Free energy of the spin-½ Heisenberg ferromagnet in a field on the cubic net of linked octahedra at T = 4

The infinite cubic net of linked octahedra has sites A to F in each cell (x,y,z). The bonds are A–B, A–C, A–D, A–E, A–F(0,0,−1), B–C, B–D, B–E(0,−1,0), B–F, C–D(−1,0,0), C–E, C–F, D–E, D–F, E–F and their translates, where a bare letter means cell 0. Each site has Pauli matrices σ = (X, Y, Z), and H is the sum of −σᵢ·σⱼ over bonds and −4 Zᵢ over sites. Bound f = −T ln tr e^(−H/T) per site.

Bounds are rounded outwards (lower ones down, upper ones up). Gaps and their scale Δ come from the printed numbers, and Δ is rounded up.

Cover the lattice with copies of a tile of N sites. The product of their Gibbs states gives Nf ≤ −T ln tr e^(−H_tile/T) + ⟨cut bonds⟩ (Gibbs–Bogoliubov). For a lower bound, put bonds related by H's symmetries in one class, and divide each coupling in the tile by the share of its class that the tiles keep. H is then the mean of that tiling's symmetric images, and as f is concave in H, Nf is at least the scaled tile's free energy.

The tile 1 = A, 2 = B, 3 = C, 4 = D, 5 = E, 6 = F has these levels, with Sᶻ = ΣZᵢ/2.
total spin 0: 0, 8 (×3), 12
total spin 1: 0 (×3), 4 (×3), 8 (×3)
total spin 2: −4 (×3), 0 (×2)
total spin 3: −12
These are without the field, which adds −8 Sᶻ.
The trace is e^(9) + e^(7) + 4e^(5) + 2e^(4) + 4e^(3) + … ≈ 10052, and the cut bonds add −2.561, so f ≤ −6.5705. It lacks a class of bond, and so gives no lower bound.

These are the bounds from the most compact tiles found, with times that leave out that search.
N | bonds kept | f ≥ | f ≤ | time
6 | 12 of 15 | – | −6.5705 | 0.03 s
12 | 25 of 30 | −6.6260 | −6.5755 | 4 s

Now order the sites by z, then y, then x, then letter. Give each a shield, a few earlier sites, and let h be its bonds to earlier sites plus its field. By strong subadditivity, f is at least the mean over sites of ⟨h⟩ − T[S(site and shield) − S(shield)]. Each term alone is at least −T ln λmax(R), where R is e^(−h/T) traced over the site.
A has the earlier neighbour F(0,0,−1), and R has eigenvalues 2.742, 3.857. Its shield then grows by D(−1,0,0), E(0,−1,0), F(0,1,−1).
B has the earlier neighbours A, E(0,−1,0), and R has eigenvalues 2.530, 3.086, 3.612, 4.867. Its shield then grows by D(−1,0,0), E(1,−1,0).
C has the earlier neighbours B, A, D(−1,0,0), and R has eigenvalues 2.438, 2.742 (×2), 3.506, 3.857 (×2), 4.747, 6.178. Its shield then grows by F(0,1,−1).
D has the earlier neighbours B, A, and R has eigenvalues 2.530, 3.086, 3.612, 4.867. Its shield then grows by C, E(1,−1,0).
E has the earlier neighbours D, C, A, and R has eigenvalues 2.438, 2.742 (×2), 3.506, 3.857 (×2), 4.747, 6.178. Its shield then grows by B.
F has the earlier neighbours E, D, C, B, and R spans 2.462 to 7.871.
So −(2/3) ln(3.857 × 4.867 × 6.178 × 4.867 × 6.178 × 7.871) gives f ≥ −6.82. The Markov entropy decomposition instead minimizes that mean over density matrices that agree wherever their images under H's symmetries overlap, with shields grown to k sites. Its gap to the best tiling's f ≤ −6.5755 is given relative to Δ = 3.83, the most that the best lower bound lets f lie below −T ln 2.
k | unknown averages | f ≥ | gap/Δ | time
1 | 52 | −6.6132 | 0.98% | 0.6 s
2 | 58 | −6.6079 | 0.85% | 0.4 s
3 | 82 | −6.6008 | 0.66% | 0.8 s
4 | 436 | −6.5984 | 0.60% | 4 s

These are some uncertified averages in the density matrices that attain those bounds, with a dash where none of them holds the sites.
average | k = 1 | k = 2 | k = 4
⟨XX⟩ on A, B | 0.039 | 0.037 | 0.032
⟨ZZ⟩ on A, B | 0.887 | 0.892 | 0.901
⟨XX⟩ on A, F(0,0,−1) | 0.037 | 0.031 | 0.022
⟨ZZ⟩ on A, F(0,0,−1) | 0.887 | 0.892 | 0.901
⟨Z⟩ on A | 0.940 | 0.943 | 0.948
⟨ZZ⟩ on A, D(−1,0,0) | 0.887 | 0.891 | 0.899
⟨ZZ⟩ on F(0,0,−1), D(−1,0,0) | – | 0.890 | 0.899
⟨ZZ⟩ on D, C | 0.887 | 0.892 | 0.900

For comparison, the high-temperature series −T ln 2 − (47/4)T⁻¹ − (83/2)T⁻² − (2197/24)T⁻³ is no bound. It is set beside the bounds on f here.
T | k = 3 ≥ | tiles ≤ | series
16 | −12.002 | −11.965 | −12.009
8 | −7.624 | −7.571 | −7.841
4 | −6.601 | −6.575 | −9.734
2 | −6.505 | −6.500 | −29.079
1 | −6.501 | −6.499 | −145.485